The magnetization curve of the spin-(3/2, ½) Heisenberg sawtooth chain

Each cell n ∈ ℤ has spins aₙ and bₙ of lengths 3/2 and ½ (ħ = 1), and

H = H₀ − h Sᶻ_total, with H₀ = Σₙ [aₙ·bₙ + bₙ·aₙ₊₁ + 1.5 aₙ·aₙ₊₁].

Bound M, the ground state's Sᶻ per cell, for h ≥ 0.

Bounds on energies, M and h are rounded outwards (lower ones down, upper ones up). Widths come from the printed bounds.

Let e(h) be the ground-state energy per cell. At h = 7, the translates of

K = a₁·b₁ + b₁·a₂ + 1.5 a₁·a₂ − 3.5 aᶻ₁ − 3.5 aᶻ₂ − 7 bᶻ₁

add up to H. The lowest sectors of K begin at −9.125 for total Sᶻ = ½ (7 states), −10.625 for 3/2 (5), −10.625 for 5/2 (3) and −9.125 for 7/2 (1). So e(7) ≥ −10.625.

Below, L ≤ e comes in the same way from clusters of up to eight spins, with optimized weights. These are separate certificates, which are not printed, and L(7) = −10.291 improves on the bound from K. A matrix-product state with ⟨H₀⟩ ≤ ε and magnetization m (both rounded safely) gives e ≤ U = ε − hm, rounded up. Reversing all spins shows that M ≥ 0 for h > 0. A ground state at h is a trial state at h′, so (h′ − h)M ≤ U(h) − L(h′), and the best h′ on each side gives the last column. A cluster certificate proves M = 2 for h > 10.001.

h | ε | m | U | L | proved M
0 | −4.3911 | 0 | −4.3911 | −4.651 | within ±0.59
1 | −4.3214 | 0.5 | −4.8214 | −5.056 | 0.17 to 0.69
2 | −4.1902 | 0.57 | −5.3302 | −5.559 | 0.33 to 0.82
3 | −3.7998 | 0.7264 | −5.979 | −6.198 | 0.46 to 0.98
4 | −3.2461 | 0.8845 | −6.7841 | −6.964 | 0.61 to 1.13
5 | −2.5138 | 1.0471 | −7.7493 | −7.928 | 0.78 to 1.28
6 | −1.5982 | 1.2136 | −8.8798 | −9.032 | 0.95 to 1.42
7 | −0.498 | 1.3828 | −10.1776 | −10.291 | 1.14 to 1.59
8 | 0.802 | 1.5561 | −11.6468 | −11.763 | 1.35 to 1.73
9 | 2.3049 | 1.7329 | −13.2912 | −13.37501 | 1.52 to 1.84
10 | 4.87501 | 2 | −15.12499 | −15.12501 | 1.74 to 2
11 | 4.875 | 2 | −17.125 | −17.125 | 2

The trial magnetization rises at every step of this grid until it saturates.

At h = 5, the rows 4 and 7 give (−6.964 + 7.7493)/1 ≤ M ≤ (−7.7493 + 10.291)/2. That interval depends on the cluster (a run of sites in the order a₁, b₁, a₂, …) as follows.

best of up to three clusters of each length, by the sum of both L | L(4) | L(7) | M(5) | width, as a part of saturation | time
a₁b₁a₂ | −7.62501 | −10.625 | 0.12 to 1.44 | 66% | 0.05 s
a₁…b₂ | −7.62501 | −10.62501 | 0.12 to 1.44 | 66% | 0.07 s
a₁…a₃ | −7.109 | −10.45 | 0.64 to 1.36 | 36% | 0.2 s
a₁…b₃ | −7.109 | −10.45 | 0.64 to 1.36 | 36% | 0.4 s
a₁…a₄ | −6.964 | −10.291 | 0.78 to 1.28 | 25% | 1 s

The rounded table can't prove an exactly flat plateau, but it limits how wide one can be. A state of magnetization M has ⟨H₀⟩ ≥ L + hM for every row of the first table. To be a ground state it must lie at or below every trial energy, which is possible only between the fields listed here for chosen values of M.

M | ⟨H₀⟩ ≥ | lowest h | highest h
0 | −4.651 | 0 | (−4.3214 + 4.651)/0.5 ≤ 0.66
1 | −2.928 | (−2.928 + 3.7998)/(1 − 0.7264) ≥ 3.18 | (−1.5982 + 2.928)/(1.2136 − 1) ≤ 6.23